Replacing the long-range repulsion in 1,4-dihydro-1,4-azaborine by a short-range lower bound

The molecule is C₄H₆BN, with the SMILES B1C=CNC=C1. Its six heavy atoms, numbered in that order, have one π orbital each, and the six bonds are 1–2–3–4–5–6 and 1–6. The Hamiltonian is H = −t Σ hᵢⱼ + Σ εᵢnᵢ + U Σ nᵢ↑nᵢ↓ + Σ Vᵢⱼ(nᵢ − zᵢ)(nⱼ − zⱼ), where hᵢⱼ = Σσ (c†ᵢσ cⱼσ + h.c.) hops along a bond. Here t = 2.4 eV and U = 8 eV. The site energy εᵢ is 7 eV on boron 1, −8 eV on nitrogen 4, and 0 elsewhere. The core charge zᵢ is 0 on atom 1, 2 on atom 4, and 1 elsewhere. The geometry is idealized as flat, with bonds of 1.4 Å and regular rings. The last sum has each pair of atoms once. At r Å apart, Vᵢⱼ is the screened form U/(2√(1 + 0.6117r²)) rounded to 0.01 eV, which at the shortest distances gives 2.70 eV at 1.40 Å, 1.87 eV at 2.42 Å and 1.66 eV at 2.80 Å.

E₀ is the lowest energy of this finite Pariser–Parr–Pople model with six π electrons. How much of the repulsion can a short-range model keep, while staying below it as an operator?

Bounds are rounded outwards (lower ones down, upper ones up), and the uniform repulsion W is rounded down. Errors come from the printed numbers.

Up to one-body terms the repulsion is ½Σᵢⱼ Vᵢⱼnᵢnⱼ, with Vᵢᵢ = U. Its rows for inequivalent atoms are:
atom 1: 8.00, 2.70, 1.87, 1.66, 1.87, 2.70
atom 2: 2.70, 8.00, 2.70, 1.87, 1.66, 1.87
atom 3: 1.87, 2.70, 8.00, 2.70, 1.87, 1.66
atom 4: 1.66, 1.87, 2.70, 8.00, 2.70, 1.87

Put xᵢ = nᵢ − ρᵢ, with ρ = (0.43, 1.02, 0.95, 1.63, 0.95, 1.02) rounded from the symmetry-averaged density of H's numerical ground state, so that Σxᵢ = 0; all eigenvalues below are on such neutral vectors. If V − W is positive semidefinite on them, dropping ½x·(V − W)x can only lower the energy. This is Onsager's argument, and it leaves the repulsion W and a one-body potential. The simpler model's ground state, tried in the full H, also gives an upper bound. A uniform on-site W can be as large as V's least eigenvalue, 4.680 eV, whose charge pattern is (0.41, −0.41, 0.41, −0.41, 0.41, −0.41). With W = 4.68 eV, the dropped term's mean in H's numerical ground state is spread over V's eigenvectors as follows.

eigenvalue v | ⟨x²⟩ along it | ½(v − 4.68)⟨x²⟩
4.680 | 0.5929 | 0.000
5.090 (2 modes together) | 0.9341 | 0.191
7.170 (2 modes together) | 0.4490 | 0.559

A small semidefinite program then chooses, for each of two ranges, a W that is positive semidefinite on neutral vectors and makes that mean nearly least, and V − W ⪰ 0 is checked exactly after rounding. The table has one entry of each symmetry class where some W isn't 0.

atom or pair | V | W on-site | W up to one bond
1 | 8.00 | 5.47 | 6.12
2 | 8.00 | 3.87 | 6.12
3 | 8.00 | 5.64 | 6.12
4 | 8.00 | 3.49 | 6.12
1–2 | 2.70 | 0 | 1.03
2–3 | 2.70 | 0 | 1.04
3–4 | 2.70 | 0 | 1.05

Each interacting model's energy is certified by Cholesky factorization in every spin sector, in about 0.1 s. The best determinant found gives −17.318 eV, which is 0.937 eV above the last row's upper bound. Errors are measured from that bound, as shares of this correlation energy.

W | largest eigenvalue of V − W | dropped term's mean in H's state | Σ⟨nᵢ↑nᵢ↓⟩ in the simpler model | E₀ ≥ | E₀ ≤ | lower bound's error
none (Hartree) | 7.17 | 5.374 | 1.56 | −24.861 | −16.681 | 705%
uniform on-site | 2.49 | 0.750 | 1.37 | −19.042 | −18.215 | 84%
on-site | 2.98 | 0.745 | 1.36 | −19.051 | −18.198 | 85%
up to one bond | 0.64 | 0.196 | 1.36 | −18.457 | −18.250 | 22%
all of V | 0.00 | 0.000 | 1.35 | −18.256 | −18.255 | –

Cutting V off in the fluctuations x, while keeping the one-body potential, isn't safe. Taking U alone or U and the bonds' Vᵢⱼ as W leaves least eigenvalues of −3.32 and −3.53 eV in V − W, and gives energies of about −15.996 and −18.083 eV, both above E₀.